The saturation field of the spin-½ Heisenberg ladder with unequal legs, and with four-spin exchange

Each cell n ∈ ℤ has spins aₙ and bₙ of length ½ (ħ = 1), and

H = H₀ − h Sᶻ_total, with H₀ = Σₙ [aₙ·aₙ₊₁ + 2 bₙ·bₙ₊₁ + 0.5 aₙ·bₙ − 4 (aₙ·aₙ₊₁)(bₙ·bₙ₊₁)].

Bracket h_sat, the least h at which the polarized state is a ground state.

Bounds and percentage ranges are rounded outwards (lower ends down, upper ends up), but values after ≈ are rounded to the nearest. Excesses come from the printed numbers.

The polarized state has ⟨H₀⟩ = 1/4 + 2 × 1/4 + 0.5 × 1/4 − 4 × 1/16 = 0.625 per cell. A magnon (one spin lowered by a step) of momentum k costs an eigenvalue of h + T, where the Hermitian matrix T has

T_aa = −0.25, T_bb = −1.25 + cos k, T_ab = 0.25.

With u = cos k, det(h + T) = h² + uh − 1.5h − 0.25u + 0.25. This is h(h − 0.5) at k = 0 and h² − 2.5h + 0.5 at k = π. Over all k, the largest root in h occurs at k = π. Below it a magnon lowers the energy, so h_sat ≥ h₁ = (5 + √17)/4 ≈ 2.28078.

N magnons that change H₀ by E prove h_sat ≥ −E/N. On Bloch sums of the magnon pairs a₁b₁, a₁b₂, b₁a₂ and b₁b₂ with momentum 0, H₀ changes by [[−5, 2.5, 2.5, 0], [2.5, −2.5, −1, 0.25], [2.5, −1, −2.5, 0.25], [0, 0.25, 0.25, −1.5]], with lowest level at most −7.8719, so h_sat ≥ 3.9359, above h₁. Each row below limits the span from the first magnon to the last, in sites ordered a₁, b₁, a₂, …, which cramps the larger N.

N | greatest span | states | momentum | mean span | h_sat ≥ | above h₁?
2 | 48 | 96 | 0 | 1.4 | 3.94751 | yes
3 | 24 | 552 | π | 12.0 | 3.36530 | yes
4 | 16 | 1120 | 0 | 9.9 | 3.84310 | yes
5 | 12 | 990 | π | 9.5 | 3.27857 | yes
6 | 12 | 1584 | 0 | 10.2 | 3.26380 | yes

The two magnons favour a₁b₁ (60%), a₁b₂ (20%) and b₁a₂ (20%).

From above, H is the sum of the translates of

K = a₁·a₂ + 2 b₁·b₂ + (1/4) (a₁·b₁ + a₂·b₂) − 4 (a₁·a₂)(b₁·b₂) − h[(1/2) (aᶻ₁ + aᶻ₂ + bᶻ₁ + bᶻ₂)],

whose polarized state lies below all its states with 1, 2, 3 and 4 magnons beyond h ≈ 2.281, 5.135, 0.760 and 0.000, so h_sat ≤ 5.135. Longer runs of sites, and added terms that cancel between translates, give these upper bounds:

best cluster tried of each length | equal shares | best terms added | excess over 3.94751 | time
a₁…b₂ | 5.135 | 5.135 | 30% | 0.04 s
b₁…b₃ | 5.330 | 4.236 | 7.3% | 0.04 s
a₁…b₃ | 4.925 | 4.044 | 2.4% | 0.09 s
b₁…b₄ | 4.972 | 3.9559 | 0.21% | 0.1 s
a₁…b₄ | 4.758 | 3.9556 | 0.20% | 0.3 s
b₁…b₅ | 4.777 | 3.94820 | 0.017% | 2 s

So 3.94751 ≤ h_sat ≤ 3.94820, which exceeds h₁ by 73.0 to 73.2%. The lower bound comes from the row with N = 2 and greatest span 48, and the upper from the row b₁…b₅, by separate certificates that are not printed.

With coupling g on (aₙ·aₙ₊₁)(bₙ·bₙ₊₁), and 2, 3 and 4 magnons kept within spans of only 32, 16 and 10 sites, which can understate or hide their binding:

g | h₁ | reached at | from 2 to 4 magnons | best upper bound on a₁…b₄
−1 | (11 + √17)/4 ≈ 3.7808 | k = π | not needed | 3.7808
−2 | (9 + √17)/4 ≈ 3.2808 | k = π | 3.3725 (N = 2) | 3.4249
−6 | (1 + √17)/4 ≈ 1.2808 | k = π | 4.5916 (N = 2) | 4.5918
−8 | 0.5 | k = 0 | 5.2578 (N = 2) | 5.2617
−12 | 0.5 | k = 0 | 6.6160 (N = 2) | 6.6380